The order of the low levels of BeH₂⁴⁺ (line with spacings R and 5R/4, R = 1.25 bohr)

Two electrons move in the continuum around fixed nuclei: Be, H(1) and H(2) lie on a line in that order, with spacings R and 5R/4, where R = 1.25. In atomic units Ĥ = h₁ + h₂ + 1/r₁₂, with h = −∇²/2 − 4/r_Be − 1/r_H(1) − 1/r_H(2). Energies omit the nuclear repulsion, 4/1.25 + 1/1.563 + 4/2.813 ≈ 5.262. The point group is C∞v, of whose rotations about the z axis only multiples of 45° are used to sort the states. Levels are numbered 1¹Σ⁺, 2¹Σ⁺, … in each sector. How much of their order can be proved?

Bounds are rounded outwards (lower ones down, upper ones up). Gaps come from the printed numbers.

The states of h below −0.82 are counted by the eigenvalues above 1 of its Birman–Schwinger kernel. Expanding that in 1950 Sturmians, with a bound on the rest, shows that eigenvalue number 32 is at most 0.969, so there are only 31: 11×σ + 6×π + 3×δ + φ. Gaussian orbitals |i⟩ approximate those, and 7×σ + 3×π + δ more allow for correlation. Bounds on their residuals prove h ≥ Σ eᵢ|i⟩⟨i| − 0.82(1 − P), where P projects on all 46. These are the main ones used below, with their radius about the centre of charge, their mean inverse distance from each kind of centre (which shows where they sit) and their e:

orbital | √⟨r²⟩ | ⟨1/r_Be⟩ | ⟨1/r_H(1)⟩ | ⟨1/r_H(2)⟩ | e
1σ | 0.792 | 4.00 | 0.81 | 0.36 | −9.164
2σ | 1.04 | 1.00 | 1.54 | 0.57 | −3.800
1π | 1.36 | 1.04 | 0.71 | 0.37 | −3.025
3σ | 1.82 | 1.05 | 0.51 | 0.30 | −2.778
4σ | 2.0 | 0.59 | 0.73 | 1.13 | −2.406
2π | 2.1 | 0.56 | 0.62 | 0.49 | −1.860
5σ | 2.3 | 0.55 | 0.71 | 0.40 | −1.798
1δ | 2.3 | 0.52 | 0.48 | 0.33 | −1.633
3π | 2.9 | 0.50 | 0.41 | 0.27 | −1.514
7σ | 3.4 | 0.50 | 0.33 | 0.25 | −1.393

Without repulsion a configuration has its bare energy, the sum of its e. A state with an electron outside P is only known to lie above −9.164 − 0.82 = −9.984, a ceiling on every bound from these orbitals. Bazley's projection restores part of the repulsion: by Cauchy–Schwarz, 1/r₁₂ is at least the operator that is (Q r₁₂ Q)⁻¹ on a set Q of configurations and 0 elsewhere, so that replacement lowers every level. Here Q holds all 2116 products, and the true Ĥ in the same space gives upper bounds (48 s). Each gap is relative to the level's distance below the one-electron ion at −9.162.

level | leading configuration (uncertified) | its bare energy | lower | upper | gap
1¹Σ⁺ | (1σ)² 98% | −9.164 − 9.164 = −18.328 | −16.137 | −15.976 | 2.4%
1³Σ⁺ | 1σ 2σ 97% | −9.164 − 3.800 = −12.964 | −12.168 | −12.159 | 0.30%
2¹Σ⁺ | 1σ 2σ 93% | −9.164 − 3.800 = −12.964 | −12.081 | −12.054 | 0.93%
1³Π | 1σ 1π 95% | −9.164 − 3.025 = −12.189 | −11.325 | −11.312 | 0.60%
1¹Π | 1σ 1π 91% | −9.164 − 3.025 = −12.189 | −11.256 | −11.231 | 1.2%
2³Σ⁺ | 1σ 3σ 95% | −9.164 − 2.778 = −11.942 | −11.157 | −11.148 | 0.45%
3³Σ⁺ | 1σ 4σ 93% | −9.164 − 2.406 = −11.570 | −11.076 | −11.066 | 0.53%
3¹Σ⁺ | 1σ 3σ 76% | −9.164 − 2.778 = −11.942 | −11.070 | −11.048 | 1.2%
4¹Σ⁺ | 1σ 4σ 75% | −9.164 − 2.406 = −11.570 | −11.029 | −11.006 | 1.2%
2³Π | 1σ 2π 91% | −9.164 − 1.860 = −11.024 | −10.523 | −10.509 | 1.0%
2¹Π | 1σ 2π 88% | −9.164 − 1.860 = −11.024 | −10.508 | −10.489 | 1.4%
4³Σ⁺ | 1σ 5σ 90% | −9.164 − 1.798 = −10.962 | −10.471 | −10.459 | 0.93%
5¹Σ⁺ | 1σ 5σ 89% | −9.164 − 1.798 = −10.962 | −10.463 | −10.448 | 1.2%
1³Δ | 1σ 1δ 93% | −9.164 − 1.633 = −10.797 | −10.324 | −10.311 | 1.1%
1¹Δ | 1σ 1δ 93% | −9.164 − 1.633 = −10.797 | −10.324 | −10.309 | 1.3%
3³Π | 1σ 3π 89% | −9.164 − 1.514 = −10.678 | −10.239 | −10.227 | 1.1%
3¹Π | 1σ 3π 85% | −9.164 − 1.514 = −10.678 | −10.224 | −10.209 | 1.4%
5³Σ⁺ | 1σ 7σ 88% | −9.164 − 1.393 = −10.557 | −10.155 | −10.144 | 1.1%

The same calculation puts every other level at −10.133 or above, so exactly 5·1 + 4·2 + 5·3 + 4·6 = 52 states lie lower, counting each level's spin and spatial degeneracy. The proved order is 1¹Σ⁺ < 1³Σ⁺ < 2¹Σ⁺ < 1³Π < 1¹Π < 2³Σ⁺ < {3³Σ⁺, 3¹Σ⁺} < 4¹Σ⁺ < 2³Π < 2¹Π < {4³Σ⁺, 5¹Σ⁺} < {1³Δ, 1¹Δ} < 3³Π < 3¹Π < 5³Σ⁺, with overlapping enclosures in braces.

Separate Temple–Lehmann bounds with correlated Gaussians narrow 1¹Σ⁺ to [−15.9846865, −15.9846707], 1³Σ⁺ to [−12.160089, −12.159966], 2¹Σ⁺ to [−12.0580, −12.0565], 1³Π to [−11.314236, −11.313714], 3¹Σ⁺ to [−11.0534, −11.0499] and 4¹Σ⁺ to [−11.0128, −11.0082]. That sharpens the order to 1¹Σ⁺ < 1³Σ⁺ < 2¹Σ⁺ < 1³Π < 1¹Π < 2³Σ⁺ < 3³Σ⁺ < 3¹Σ⁺ < 4¹Σ⁺ < 2³Π < 2¹Π < {4³Σ⁺, 5¹Σ⁺} < {1³Δ, 1¹Δ} < 3³Π < 3¹Π < 5³Σ⁺.

Where one configuration makes up at least half of both a triplet and a singlet of the same symmetry, the best of these enclosures test Hund's rule. The means are those of the pure configuration in each spin:

configuration | levels | ⟨r₁₂⟩ | ⟨1/r₁₂⟩ | singlet − triplet | lower level
1σ 2σ | 1³Σ⁺, 2¹Σ⁺ | 1.39, 1.33 | 0.850, 1.00 | [0.101966, 0.103589] | triplet
1σ 1π | 1³Π, 1¹Π | 1.28, 1.21 | 0.939, 1.09 | [0.057714, 0.083236] | triplet
1σ 3σ | 2³Σ⁺, 3¹Σ⁺ | 1.42, 1.38 | 0.841, 1.01 | [0.0946, 0.1071] | triplet
1σ 4σ | 3³Σ⁺, 4¹Σ⁺ | 2.42, 2.41 | 0.521, 0.583 | [0.0532, 0.0678] | triplet
1σ 2π | 2³Π, 2¹Π | 2.24, 2.23 | 0.543, 0.568 | [0.001, 0.034] | triplet
1σ 5σ | 4³Σ⁺, 5¹Σ⁺ | 2.27, 2.27 | 0.536, 0.549 | [−0.004, 0.023] | undecided
1σ 1δ | 1³Δ, 1¹Δ | 2.23, 2.23 | 0.522, 0.526 | [−0.013, 0.015] | undecided
1σ 3π | 3³Π, 3¹Π | 2.62, 2.61 | 0.481, 0.512 | [0.003, 0.030] | triplet